Confining the equilibrium size of ²Σu⁺ in three electrons on charges 1/2, 1, 1 and 1/2 (line)

Three electrons move in the continuum around fixed point charges: X(1), X(2), X(3) and X(4) lie on a line in that order, with spacing R. In atomic units Ĥ = h₁ + h₂ + h₃ + 1/r₁₂ + 1/r₁₃ + 1/r₂₃ + C/R, with h = −∇²/2 − (1/2)/r_X(1) − 1/r_X(2) − 1/r_X(3) − (1/2)/r_X(4). Here C/R is the centres' exact repulsion, so C is 2·(1/2)/1 + 1/1 + 2·(1/2)/2 + (1/4)/3 ≈ 2.583. The point group is D∞h, of whose rotations about the z axis only multiples of 45° are used to sort the states. E(R) is the lowest level in ²Σu⁺ (transforming like z). Where is its minimum, with the shape held fixed?

Bounds are rounded outwards (lower ones down, upper ones up), C is rounded down in the bound for small R, and each chord's constant term comes from its rounded slope. Gaps and percentages come from the printed numbers, and the gaps are rounded up.

At each size, h is replaced by certified lower bounds on its levels, and 1/r₁₂ by the smaller (Q r₁₂ Q)⁻¹ on a set Q of orbital pairs. That is Bazley's lower bound on E, and it also gives a ρ below the next level. A normalized ψ of K correlated Gaussians gives the upper bound λ, with residual r = (Ĥ − λ)ψ. For a shift c that makes Ĥ + c positive, (Ĥ − E)(Ĥ − ρ)/(Ĥ + c) ≥ 0. This weighted form of Temple's inequality puts E within the gap μ(ρ + c)/(ρ − λ) of λ, for a certified μ ≥ ⟨r|(Ĥ + c)⁻¹|r⟩, rounded up far enough to cover the rounding of λ. An uncertified scan with a small basis locates the well and guides the choice of sizes. At R = 1.83, where ρ = −1.288 and c = 6.189:

K | λ | weighted gap
16 | −1.372 | 0.0186·4.901/0.084 ≤ 1.086
32 | −1.379 | 0.00669·4.901/0.091 ≤ 0.361
64 | −1.381 | 0.00210·4.901/0.093 ≤ 0.111
128 | −1.3826 | 0.000519·4.901/0.0946 ≤ 0.0269

The well's lowest upper bound is U = −1.3826, at R = 1.83. Other sizes, each with its own c, can do with fewer Gaussians where they lie well above that:

R | Bazley | ρ | K | λ | weighted gap | best lower bound L | seconds
0.8 | −0.9001 | −0.879 | 16 | −0.846 | no bound | −0.9001 | 19
1.35 | −1.3694 | −1.270 | 128 | −1.3304 | 0.000519·5.317/0.0604 ≤ 0.0457 | −1.3694 | 76
1.83 | −1.4144 | −1.288 | 128 | −1.3826 | 0.000519·4.901/0.0946 ≤ 0.0269 | −1.4095 | 87
2.6 | −1.3578 | −1.278 | 128 | −1.3385 | 0.000588·3.779/0.0605 ≤ 0.0368 | −1.3578 | 85
4 | −1.2531 | −1.239 | 64 | −1.235 | no bound | −1.2531 | 25
8 | −1.1740 | −1.175 | 64 | −1.137 | no bound | −1.1740 | 27

Scaling lengths by R turns R²Ĥ into a kinetic energy plus R times a fixed potential, so R²E is concave and lies above its chords. Between sizes a and b, R²(E − U) is therefore at least its own chord less |U|(R − a)(b − R). Give each size with L > U the reach w = R√((L − U)/|U|), rounded down. By Cauchy–Schwarz, E stays above U between two sizes whose reaches add up to more than the step between them:

R | L − U | w | w + next w, against the step
0.8 | 0.4825 | 0.472 | 0.603 > 0.55
1.35 | 0.0132 | 0.131 | —
1.83 | −0.0269 | no reach | —
2.6 | 0.0248 | 0.348 | 1.568 > 1.4
4 | 0.1295 | 1.22 | 4.32 > 4
8 | 0.2086 | 3.1 | —

For small R, uniting the centres and dropping the electrons' repulsion (each at least a 1s level, charge 3) gives E ≥ −13.5 + 2.5833/R, which is at least −0.59 up to R = 0.2. Its reach there is 0.151, and 0.623 > 0.6 joins it to R = 0.8. Over R ≤ 8, then, E is lowest between R = 1.35 and 2.6 (±32%), which proves a local minimum. The chords there, rounded down to R²E ≥ 3.7608 − 4.6345R and 5.8757 − 5.7902R, keep E above −1.428 and −1.427, so that minimum is in [−1.428, −1.3826]. Reaching R = 8 from there costs at least 0.2086. The minimum is between 0.2576 and 0.303 below separated centres with one 1s electron on a charge 1, one 1s electron on another charge 1 and one 1s electron on a charge 1/2 (−1/2 − 1/2 − 1/8 = −1.125), a depth known to ±8.1%. Other ways of breaking up, or of changing shape, may lie lower.